A two-dimensional exciton near a metal gate

At the distance d = 20 begins a metal, so v = 1/r − 1/√(r² + 1600). In excitonic units the relative motion in the continuum plane has H = −½∇² + V, with V = −v. Enclose E, the lowest level with angular momentum m = 0.

Bounds are rounded outwards (lower ones down, upper ones up), and coefficients so as to raise the parabola; even an exact value may get a small safety margin. Gaps and percentages come from the printed numbers.

Near 0, v ≈ 1/r − 0.025, and far out v ≈ 800/r³. Since V ≥ −1/r, the Coulomb level with no nodes, n = 1/2, gives E ≥ −1²/(2·0.5²) = −2. V is concave in r², so it lies below the parabola −1.475 + 0.5r² that touches at r = 1. Its frequency is ω = √1, so E ≤ −1.475 + ω ≤ −0.474.

The positive function ψ = (r + 16)^(−0.208) exp(−1.987r) has
  Hψ/ψ = V − 1.9740845 + 1/r − 0.419796/(r + 16) − 0.125632/(r + 16)².
Interval arithmetic shows that this exceeds −1.99 everywhere, so by Barta's theorem E does too.
Some values, each from the unrounded v:
r | r·v | V | parabola | Hψ/ψ
0.01 | 1.00 | −100 | −1.47 | −1.98
0.05 | 0.999 | −20.0 | −1.47 | −1.98
0.1 | 0.998 | −9.98 | −1.47 | −1.98
0.2 | 0.995 | −4.98 | −1.46 | −1.98
0.4 | 0.990 | −2.48 | −1.40 | −1.98
0.5 | 0.988 | −1.98 | −1.35 | −1.97
0.8 | 0.980 | −1.23 | −1.16 | −1.97
1 | 0.975 | −0.975 | −0.975 | −1.97
2 | 0.950 | −0.475 | 0.525 | −1.97

Temple's E ≥ ⟨H⟩ − variance/(ρ − ⟨H⟩) needs a floor ρ under all but one level of m = 0. Counting nodes in a staircase below V gives ρ = −0.21. The trial φ = exp(−2r) has Hφ = (−2)exp(−2r) + (V + 1/r)φ, so ⟨H⟩ ≈ 2.000 − 3.975 = −1.975, the first term being kinetic, with variance 2.00e-11. Subtracting 2.00e-11/1.77 gives E ≥ −1.976.

Lehmann's and Ritz's bounds from (1 + (α − 2)r)exp(−αr), with a geometric sequence of α chosen afresh in each row. The moments (uncertified) are Ritz's, and the variance is that of the mixture with the highest Temple bound. Gaps are relative to the binding at the best upper bound.
functions | first α | ratio | ⟨r⟩ | ⟨v⟩ | variance | lower | upper | gap/binding | seconds, given the α
1 | 2 | – | 0.500 | 3.98 | 2.0e-11 | −1.975002927985 | −1.975002927973 | 6.1e-12 | 0.02

So −1.975002927985 ≤ E ≤ −1.975002927973. Relative to the binding energy, the earlier lower bounds fall short of the best upper one by 1.3% (Coulomb) and 0.76% (Barta).

Varying d:
d | parabola | lower | upper
7 | −0.428 | −1.9287 | −1.9286
14 | −0.463 | −1.9643 | −1.9642
20 | −0.474 | −1.9751 | −1.9750
28 | −0.481 | −1.9822 | −1.9821
56 | −0.49 | −1.9911 | −1.9910